Ground state of 6 logarithmic charges on the half-line x > −4 beside 2 fixed charges

6 classical unit charges move on the half-line x > −4, with the pair energy −ln|x − x′|. Each also has the energy U(x) = x − (1/2) ln|x + 4| − 5 ln|x|, from a uniform field, a charge 1/2 fixed at −4 and a charge 5 fixed at 0. Find the lowest energy E₀, and how many charges lie on each side of 0.

Bounds, including the cost of any other n, are rounded outwards (lower ones down, upper ones up). Gaps come from the printed bounds.

With the order fixed, and the number n of charges left of 0, every term is convex, so the energy lies above its tangent plane and a stationary point is that sector's minimum. Following Stieltjes, let y = Π(x − x_i). The force on x_i from the other mobile charges is y″/(2y′), and must equal U′ = 1 − (1/2)/(x + 4) − 5/x. So (x² + 4x)y″ + (−2x² + 3x + 40)y′ vanishes at all 6 zeros of y, and is a multiple of y. The leading power fixes the factor as −12x + λ, with λ still free.

Moving −12xy to the left leaves a tridiagonal eigenvalue problem for λ:
1 ↦ 12x
x ↦ 10x² + 3x + 40
x² ↦ 8x³ + 8x² + 88x
x³ ↦ 6x⁴ + 15x³ + 144x²
x⁴ ↦ 4x⁵ + 24x⁴ + 208x³
x⁵ ↦ 2x⁶ + 35x⁵ + 280x⁴
x⁶ ↦ 48x⁶ + 360x⁵
The leading minors of λ minus this matrix, by the three-term recursion, are
λ
λ² − 3λ − 480
λ³ − 11λ² − 1336λ + 3840
λ⁴ − 26λ³ − 2323λ² + 27336λ + 495360
λ⁵ − 50λ⁴ − 2947λ³ + 96816λ² + 1506624λ − 16680960
λ⁶ − 85λ⁵ − 2317λ⁴ + 229081λ³ + 719824λ² − 100029120λ + 29030400
λ⁷ − 133λ⁶ + 1043λ⁵ + 376297λ⁴ − 8154224λ³ − 204288192λ² + 3745658880λ + 10616832000

The last has 7 real roots. Each gives a y with a different n, as isolating its zeros in interval arithmetic shows, so every sector is covered. Σx and E use the unrounded zeros.
λ | Σx | zeros | n | E, at least
−45.653 | 46.827 | 2.289, 3.892, 5.825, 8.209, 11.234, 15.377 | 0 | −40.5388
−23.804 | 35.902 | −3.821, 2.883, 4.861, 7.258, 10.288, 14.433 | 1 | −52.0590
−2.526 | 25.263 | −3.893, −3.399, 3.705, 6.184, 9.25, 13.415 | 2 | −59.0043
18.532 | 14.734 | −3.923, −3.587, −2.929, 4.853, 8.047, 12.274 | 3 | −61.811722
39.814 | 4.093 | −3.94, −3.683, −3.207, −2.476, 6.492, 10.907 | 4 | −60.6603
61.786 | −6.893 | −3.951, −3.743, −3.367, −2.817, −2.071, 9.056 | 5 | −55.5437
84.851 | −18.426 | −3.959, −3.786, −3.474, −3.028, −2.449, −1.73 | 6 | −46.2649
Each sector attains its E, so −61.811722 ≤ E₀ ≤ −61.811721, with n = 3. Any other n costs at least 1.1 more. For n = 3, y ≈ x⁶ − 14.73x⁵ − 29.34x⁴ + 714.3x³ + 1078x² − 9151x − 19751.

Cluster bounds, for comparison. Averaging over all subsets of m charges, E is 30/(m(m − 1)) times the mean energy of a subset in the weaker field tU, with t = (m − 1)/5. The same equation gives a subset's minimum. The last column is the gap per pair, relative to the unit coupling.
m | t | best positions | minimum | factor | lower bound | gap
2 | 1/5 | −3.815, 8.836 | −5.13780 | 15 | −77.067 | 102%
3 | 2/5 | −3.899, −2.894, 8.98 | −13.47116 | 5 | −67.356 | 37%
4 | 3/5 | −3.897, −3.167, 5.663, 11.261 | −26.08137 | 5/2 | −65.204 | 23%
5 | 4/5 | −3.925, −3.53, −2.746, 6.156, 11.058 | −41.95336 | 3/2 | −62.931 | 7.5%